Classical Heisenberg spins on the kagome strip, with J₁, J₁′, J₁″, J₂ and J₃

The infinite kagome strip has sites (0,1) of type A and (−1,0), (1,0), (−1,2), (1,2) of type B, repeated with period (4,0), with metric R² = x² + 3y². Each site has a classical unit vector S in three dimensions, and H = Σ J Sᵢ·Sⱼ, counting each pair once, with couplings labelled by symmetry class.

class | R² | example | pairs per site
1 | 4 | (0,1) to (1,0), A–B | 4/5
1′ | 4 | (1,0) to (3,0), B–B | 2/5
1″ | 4 | (−1,0) to (1,0), B–B | 2/5
2 | 12 | (0,1) to (3,0), A–B | 4/5
3 | 16 | (−3,0) to (1,0), B–B | 4/5

Bound the ground-state energy per site, E₀, for (J₁, J₁′, J₁″, J₂, J₃) = (6, −4, 5, −4, 6), (6, 4, 6, 5, 1), (−4, 4, 1, 2, −4) and (4, 4, 2, 1, 1).

Decimal bounds are rounded outwards (lower ones down, upper ones up). Gaps come from the printed bounds.

The Luttinger–Tisza method relaxes |S| = 1 on every site to ⟨|S|²⟩ = 1 on average. The energy is then a quadratic form in Fourier modes, so E₀ ≥ min λ(k), where λ is the lowest eigenvalue of Λ = ½ Σ J e^(ik·r), summed over the separations r from one sublattice to another. Here k·r = ux, and the sublattices are those of (0,1), (1,0), (−1,0), (1,2) and (−1,2). The nonzero upper entries are
Λ₁₂ = Λ₁₄ = (1/2)J₁ e^(iu) + (1/2)J₂ e^(−3iu)
Λ₁₃ = Λ₁₅ = (1/2)J₁ e^(−iu) + (1/2)J₂ e^(3iu)
Λ₂₂ = Λ₃₃ = Λ₄₄ = Λ₅₅ = J₃ cos 4u
Λ₂₃ = Λ₄₅ = (1/2)J₁′ e^(2iu) + (1/2)J₁″ e^(−2iu)

Symmetric points of the zone, with some exact eigenvalues, are:
k₁ = 0°: (2J₃ − J₁′ − J₁″)/2 (×2), (J₁′ + J₁″ + 2J₃)/2, and two more
k₂ = 45°: (J₁′ − J₁″ − 2J₃)/2 (×2), (J₁″ − J₁′ − 2J₃)/2, and two more

For (6, −4, 5, −4, 6), in terms of each class's mean C = ⟨Sᵢ·Sⱼ⟩, the energy per site is E = (24/5)C₁ − (8/5)C₁′ + 2C₁″ − (16/5)C₂ + (24/5)C₃ ≥ −82/5. A squared sum of the spins a, b, c, … of a cluster is never negative, and averaging it over the cluster's symmetry images constrains these means. Brackets give the classes of its pairs. Elaborate squares can do better than simple ones, but are listed only where they match the best bound from λ.
On the triangle a (1,0), b (3,0), c (0,1) [ac in class 1; ab in 1′; bc in 2], L₁ = ⟨|a − b + c|²⟩ = 3 + 2C₁ − 2C₁′ − 2C₂ ≥ 0.
On the right triangle a (−3,0), b (1,0), c (0,1) [bc in 1; ac in 2; ab in 3], ⟨|2a + b − c|²⟩ = 6 − 2C₁ − 4C₂ + 4C₃, so L₂ = 3 − C₁ − 2C₂ + 2C₃ ≥ 0.
On (−1,0), (1,0), (0,1) [ac, bc in 1; ab in 1″], L₃ = ⟨|a + b + c|²⟩ = 3 + 4C₁ + 2C₁″ ≥ 0. So E + 11 = (4/5)L₁ + (4/5)L₂ + L₃ + (16/5)(1 + C₃) ≥ 0.
In floating point, λ = −0.5661, −10.7781 at the symmetric points. The least found is −10.8049, at k = 42.5°. A grid of N steps along each reciprocal period misses at most B(2π/N)²/8, where B sums bounds on Λ's second derivatives in those phases. With B = 135/16, the grids N = 8, 64, 8192 (refined only where needed, in interval arithmetic) have the least λ = −10.7781, −10.8036, −10.8049, and so prove E₀ ≥ −11.43, −10.8138, −10.8050, in 0.2 s. The eigenvector there would need |S|² in about the ratio 1 : 0.42 : 0.42 : 0.42 : 0.42 on the sublattices.
Lyons and Kaplan fix ⟨|S|²⟩ on each type of site, so a shift of Λ’s diagonal that sums to zero costs unit spins nothing. Adding 16/25 on A and −4/25 on B lifts the least λ to −10.7325, at k = 42.3°. With B = 135/16, the grid N = 8192 has the least λ = −10.7325, and so proves E₀ ≥ −10.7326.
Coplanar spins at azimuth k·r + φ on the site at r (one φ for each sublattice), with k = 42.3°, φ = (0°, 78.2°, −78.2°, 78.2°, −78.2°), all at polar angle 90° (as whenever none is given), have C = (−0.50754, 0.31233, −0.48481, 0.66000, −0.98229) and E ≤ −10.7325. So −10.7326 ≤ E₀ ≤ −10.7325. Relative to the size of the upper bound, the gaps were 53% (bonds), 2.5% (squares), 0.68% (Luttinger–Tisza) and 0.00093% (Lyons–Kaplan, all from the grid and rounding).

For (6, 4, 6, 5, 1), E = (24/5)C₁ + (8/5)C₁′ + (12/5)C₁″ + 4C₂ + (4/5)C₃ ≥ −68/5.
On a (−1,0), b (1,0), c (3,0), d (0,1) [ad, bd in 1; bc in 1′; ab in 1″; cd in 2; ac in 3], L₄ = ⟨|a + b + c + 2d|²⟩ = 7 + 8C₁ + 2C₁′ + 2C₁″ + 4C₂ + 2C₃ ≥ 0.
On the sites of L₂, ⟨|2a − b + c|²⟩ = 6 − 2C₁ + 4C₂ − 4C₃, so L₅ = 3 − C₁ + 2C₂ − 2C₃ ≥ 0.
On (−1,0), (1,0), (3,0) [bc in 1′; ab in 1″; ac in 3], ⟨|2a + b − c|²⟩ = 6 − 2C₁′ + 4C₁″ − 4C₃, so L₆ = 3 − C₁′ + 2C₁″ − 2C₃ ≥ 0.
On the sites of L₄, ⟨|a + b + c + d|²⟩ = 4 + 4C₁ + 2C₁′ + 2C₁″ + 2C₂ + 2C₃, so L₇ = 2 + 2C₁ + C₁′ + C₁″ + C₂ + C₃ ≥ 0. So E + 109/15 = (1/3)L₄ + (4/15)L₅ + (4/15)L₆ + (6/5)L₇ + (14/15)(1 + C₂) ≥ 0.
Here λ = −8.4018, −2 at the symmetric points. The least found is −8.4018, at k₁. That is weaker than the bound so far. The eigenvector at 0° would need |S|² = (3.16, 0.46, 0.46, 0.46, 0.46) on the sublattices.
Adding 6 on A and −3/2 on B lifts the least λ to −6.7871, at k = 15.7°. With B = 51/8, the grid N = 8192 has the least λ = −6.7871, and so proves E₀ ≥ −6.7872.
Coplanar spins with k = 15.6°, φ = (0°, −120.2°, 120.2°, −120.2°, 120.2°) have C = (−0.25207, 0.02792, −0.87292, −0.97437, 0.46330) and E ≤ −6.7871. So −6.7872 ≤ E₀ ≤ −6.7871. The gaps were 100.4% (bonds), 7.1% (squares) and 0.0015% (Lyons–Kaplan, all from the grid and rounding).

For (−4, 4, 1, 2, −4), E = −(16/5)C₁ + (8/5)C₁′ + (2/5)C₁″ + (8/5)C₂ − (16/5)C₃ ≥ −10.
On the sites of L₆, ⟨|b + 2c − a|²⟩ = 6 + 4C₁′ − 2C₁″ − 4C₃, so L₈ = 3 + 2C₁′ − C₁″ − 2C₃ ≥ 0.
On the sites of L₃, L₉ = ⟨|a + b − c|²⟩ = 3 − 4C₁ + 2C₁″ ≥ 0.
On the sites of L₂, L₁₀ = ⟨|a − b + c|²⟩ = 3 − 2C₁ + 2C₂ − 2C₃ ≥ 0.
On the sites of L₄, L₁₁ = ⟨|2a + b − c − d|²⟩ = 7 − 6C₁ − 2C₁′ + 4C₁″ + 2C₂ − 4C₃ ≥ 0. So E + 94/15 = (2/3)L₈ + (4/15)L₉ + (2/3)L₁₀ + (2/15)L₁₁ + (8/15)(1 + C₁′) ≥ 0.
Here λ = −13/2, −4.8788 at the symmetric points. The least found is −13/2, at k₁. That is weaker than the bound so far.
Adding −24/13 on A and 6/13 on B lifts the least λ to −6.0568, at k = 9.4°. With B = 85/16, the grid N = 8192 has the least λ = −6.05679, and so proves E₀ ≥ −6.0568.
Coplanar spins with k = 9.3°, φ = (0°, −74.2°, 74.2°, −74.2°, 74.2°) have C = (0.42420, −0.97437, −0.64011, −0.20962, 0.79653) and E ≤ −6.0567. So −6.0568 ≤ E₀ ≤ −6.0567. The gaps were 65% (bonds), 3.5% (squares) and 0.0017% (Lyons–Kaplan, all from the grid and rounding).

For (4, 4, 2, 1, 1), E = (16/5)C₁ + (8/5)C₁′ + (4/5)C₁″ + (4/5)C₂ + (4/5)C₃ ≥ −36/5. Better, E + 4 = (4/5)L₇ + (8/5)(1 + C₁) + (4/5)(1 + C₁′) ≥ 0.
Here λ = −3.3852, −4.1623 at the symmetric points. The least found is −4.1623, at k₂. That is weaker than the bound so far. The eigenvector at 45° would need |S|² in about the ratio 1 : 0.48 : 0.48 : 0.48 : 0.48 on the sublattices.
Adding 2 on A and −1/2 on B lifts the least λ to −4, at k₂.
Collinear spins with k = 45°, φ = (0°, 135°, −135°, 135°, −135°) have C = (−1, −1, 1, 1, −1) and E = −4. So E₀ = −4. The gaps were 80% (bonds) and 0 (squares).